Thermal magnetization of the spin-½ transverse-field Ising ferromagnet on the diamond chain with cross bonds at T = 4

The infinite diamond chain with cross bonds has sites A, B and C in each cell (x). The bonds are A–B, A–B(−1), A–C, A–C(−1), B–C and their translates, where a bare letter means cell 0. Each site has Pauli matrices X, Y, Z, and H is the sum of −XᵢXⱼ over bonds and −Zᵢ over sites. Bound ⟨Z₁⟩, where spin 1 is on A, in any equilibrium state at temperature T = 4 that has all of H's symmetries.

Bounds are rounded outwards (lower ones down, upper ones up), unless marked "about". Gaps come from the printed numbers.

In equilibrium no local operator a can lower the free energy, which gives the energy–entropy balance ⟨a†[H,a]⟩/T ≥ ⟨a†a⟩ ln(⟨a†a⟩/⟨aa†⟩). The right side is convex, and so at least its tangent (1 + t)⟨a†a⟩ − c⟨aa†⟩ whenever c ≥ eᵗ.

Number the nearby sites 2 = B, 3 = B(−1), 4 = C, 5 = C(−1), 6 = A(1). Then [H, X₁] = −2iY₁ and [H, Z₁] = 2iY₁X₂ + 2iY₁X₃ + 2iY₁X₄ + 2iY₁X₅, and so on. Symmetry, with complex conjugation, reduces the averages needed below to m₁ = ⟨Z₁⟩, m₂ = ⟨X₁X₂⟩, m₃ = ⟨Z₂⟩, m₄ = ⟨Y₁Y₂⟩, m₅ = ⟨X₂X₄⟩, m₆ = ⟨Z₁X₂X₄⟩, m₇ = ⟨Z₁X₂X₃⟩, m₈ = ⟨Z₁X₂X₅⟩, m₉ = ⟨X₂X₃⟩ and m₁₀ = ⟨X₂X₅⟩. Each inequality is scaled to whole numbers.

For a lower bound:
a = X₁ has ⟨a†a⟩ = 1, ⟨aa†⟩ = 1 and ⟨a†[H,a]⟩ = 2m₁, and with t = 0, c = 1 gives m₁ ≥ 0.
So m₁ ≥ 0.

For an upper bound:
a = X₁ − iY₁ has ⟨a†a⟩ = 2 + 2m₁, ⟨aa†⟩ = 2 − 2m₁ and ⟨a†[H,a]⟩ = 4 + 4m₁ + 8m₂, and with t = 1, c = 11/4 gives 5 − 17m₁ + 4m₂ ≥ 0.
a = X₁ − iY₁ − Z₁X₂ has ⟨a†a⟩ = 3 + 2m₁ + 2m₂, ⟨aa†⟩ = 3 − 2m₁ − 2m₂ and ⟨a†[H,a]⟩ = 8 + 6m₁ + 18m₂ + 2m₃ + 2m₄ + 4m₅ + 2m₆ + 2m₇ + 2m₈ + 4m₉ + 4m₁₀, and with t = 3/2, c = 9/2 gives 16 − 25m₁ − 19m₂ + m₃ + m₄ + 2m₅ + m₆ + m₇ + m₈ + 2m₉ + 2m₁₀ ≥ 0.
Stationarity, ⟨[H, Y₁X₂]⟩ = 0, gives −m₁ + m₂ − m₄ − m₆ − m₇ − m₈ = 0.
Added with weights 5, 1, 1, these make 41 − 111m₁ + 2m₂ + m₃ + 2m₅ + 2m₉ + 2m₁₀ ≥ 0. As no m exceeds 1 in size, m₁ ≤ 50/111, about 0.450.

Imposing this for every a on k connected sites, at 12 equally spaced t up to ±1.1, with stationarity and positive density matrices on k + 1 sites, is a semidefinite program. Gaps are relative to a 14-site cluster's uncertified 0.22.
k | shapes of k sites | unknown averages | m₁ ≥ | m₁ ≤ | gap | time
1 | 2 | 8 | 0.095 | 0.435 | 155% | 0.3 s
2 | 2 | 37 | 0.138 | 0.340 | 92% | 0.3 s
3 | 4 | 143 | 0.166 | 0.302 | 62% | 5 s

At k = 3, the range is [−1.000, 1.000] without the balance inequalities, [0.165, 0.473] with only the negative t, [0.142, 0.303] with only the positive t, and [0.156, 0.306] with four t up to ±0.9. Leaving out stationarity gives [0.151, 0.316]. At other temperatures, with the t spaced to suit, it is [0.057, 0.068] at T = 16, [0.103, 0.144] at T = 8, [0.218, 0.520] at T = 2 and [0.221, 0.716] at T = 1.